Two-sided bounds on the π ionization energies of 2,2′-bithiophene

2,2′-Bithiophene, C₈H₆S₂, has the SMILES c1csc(-c2cccs2)c1, whose order numbers its heavy atoms. It is held planar, with these (y, z) in Å and their images under (y, z) → (−y, −z): C1 (0.79, 2.93), C2 (−0.57, 3.13), S3 (−1.41, 1.66), C4 (0.02, 0.72), C6 (−1.13, −1.55). Hydrogens lie on the outer bisectors, with C–H = 1.09 Å. Ĥ is the Coulomb Hamiltonian of 8 of its 12 valence π electrons (78 electrons in all are frozen) in 8 orbitals: π₃² π₄² π₅² π₆² of Hartree–Fock (RHF) in 6-31G, and the 4 virtual π combinations closest to the STO-3G space. Its rounded integrals define a finite-basis problem, not the continuum one. Energies are in eV, with totals counted from E(RHF) = −1101.212 Eh. The Fock levels are π₃ −10.45 (20% each on C2 and C8), π₄ −9.73 (26% each on S3 and S9), π₅ −9.52 (26% each on S3 and S9), π₆ −7.63 (18% each on C2 and C8), π₇ 3.95, π₈ 6.93 (18% each on C2 and C8), π₉ 8.82 (22% each on C1 and C7) and π₁₀ 10.44 (20% each on C4 and C5). Percentages are uncertified weights of orbitals on atoms and, below, of vectors in excitations i → a of the RHF determinant (only the largest are listed).

ψ is the lowest of 900 ¹Ag states (in C₂h). Bound the vertical ionization energies I₁ ≤ I₂ ≤ …, counted within each symmetry, to ²Bg and ²Au states of C₈H₆S₂⁺ in the same orbitals, with trial spaces of up to n + 1 holes and n particles (1h, 2h1p, …) and sharp floors under higher levels. Bounds are rounded outwards. Widths are taken from the printed bounds; other table entries, intermediate steps and diagnostics use unrounded values.

As exceptions, the intervals for I + ε and comparisons between bounds come from the printed numbers. In the tables, the Ritz value θ₁ is an upper bound, and so is rounded up.

A converged Temple bound fixes ψ's energy at −1.6369. Counted from there, Ritz values θ_j are upper bounds on I_j. Let W be the Gram matrix of their residuals, with W₁₁ = σ₁². Let β_m be level m + 1, rounded down after an untimed diagonalization and proved by a Cholesky factorization, so that I_(m+1) ≥ β_m. If θ_m < β_m, the eigenvalues of the m×m matrix θ_j δ_jk − W_jk/√((β_m − θ_j)(β_m − θ_k)) are lower bounds on I₁ to I_m (Lehmann; Temple for m = 1).

²Bg has 1176 states, beginning with 92% π₆ hole, 89% π₄ hole, 60% π₅ π₆ → π₇ and 46% π₆² → π₈, and β₁ = 9.64, β₂ = 14.27 and β₃ = 14.42. The bare π₆ hole has θ = 7.635 + 1.637, and 18% of its variance is from 2h1p terms; its largest part is 8.7% π₃ π₆ → π₇. At 3h2p, θ₁ = 7.887, θ₂ = 9.727, W₁₁ = 2.304, W₂₂ = 3.036 and |W₁₂| = 0.07339. Temple gives I₁ ≥ 7.887 − 2.304/(9.64 − 7.887) ≈ 6.57. For m = 2 the diagonal is 7.887 − 2.304/6.383 = 7.53 and 9.727 − 3.036/4.543 = 9.06, and the coupling 0.07339/√(6.383×4.543) = 0.0136, so I₁ ≥ 7.52 and I₂ ≥ 9.05.
space | size | ms | θ₁ | σ₁ | I₁ ≥ (m = 1) | I₁ ≥ (m = 2) | I₁ ≥ (m = 3) | I₂ without β₁
1h | 2 | 3 | 9.28 | 5.32 | −67.52 | 0.23 | – | [3.61, 11.37]
2h1p | 34 | 4 | 8.83 | 4.72 | −18.44 | 2.68 | – | [4.73, 10.93]
3h2p | 206 | 8 | 7.89 | 1.52 | 6.57 | 7.52 | – | [9.05, 9.73]
4h3p | 588 | 39 | 7.85 | 1.04 | 7.25 | 7.68 | 1.17 | [9.30, 9.69]
5h4p | 970 | 130 | 7.8244 | 0.191 | 7.8042 | 7.8186 | 7.8181 | [9.632, 9.644]
6h5p | 1142 | 210 | 7.8239 | 0.0964 | 7.8187 | 7.8223 | 7.8224 | [9.6386, 9.6428]
At 1h, m = 2 is 8.5 times as tight as Temple. At 4h3p, m = 3 is 11 times looser than Temple.

²Au has 1176 states, beginning with 87% π₅ hole, 83% π₃ hole, 69% π₆² → π₇ and 62% π₄ π₆ → π₇, and β₁ = 10.39, β₂ = 12.94 and β₃ = 14.55. The bare π₅ hole has θ = 9.519 + 1.637, and 11% of its variance is from 2h1p terms; its largest part is 11% π₃ π₅ π₆ → π₇ π₈. At 3h2p, Temple gives I₁ ≥ 9.497 − 1.802²/(10.39 − 9.497) > 5.85.
space | size | ms | θ₁ | σ₁ | I₁ ≥ (m = 1) | I₁ ≥ (m = 2) | I₁ ≥ (m = 3) | I₂ without β₁
1h | 2 | 3 | 11.16 | 5.71 | – | −22.20 | – | [−6.98, 12.09]
2h1p | 34 | 4 | 10.72 | 5.27 | – | −4.86 | −29.07 | [3.38, 11.51]
3h2p | 206 | 8 | 9.50 | 1.80 | 5.85 | 8.50 | 3.04 | [9.27, 10.49]
4h3p | 588 | 36 | 9.46 | 1.35 | 7.50 | 8.92 | 9.09 | [10.10, 10.43]
5h4p | 970 | 130 | 9.406 | 0.246 | 9.344 | 9.388 | 9.394 | [10.378, 10.392]
6h5p | 1142 | 210 | 9.4053 | 0.147 | 9.3831 | 9.3990 | 9.4009 | [10.3878, 10.3909]
At 4h3p, m = 3 is 5.3 times as tight as Temple. At 3h2p, m = 3 is 1.8 times looser than Temple.

The best bounds, including those from β, compare with Koopmans' theorem (ε is the Fock level, as rounded) as follows, for the distinct tabulated levels enclosed to within 2 eV:
state | largest part | I | width/I | Koopmans' −ε | I + ε
1 ²Bg | 92% π₆ hole | [7.8224, 7.8239] | 0.019% | 7.63 | [0.1924, 0.1939]
1 ²Au | 87% π₅ hole | [9.4009, 9.4053] | 0.047% | 9.52 | [−0.1191, −0.1147]
2 ²Bg | 89% π₄ hole | [9.64, 9.6428] | 0.029% | 9.73 | [−0.0900, −0.0872]
2 ²Au | 83% π₃ hole | [10.39, 10.3909] | 0.0087% | 10.45 | [−0.0600, −0.0591]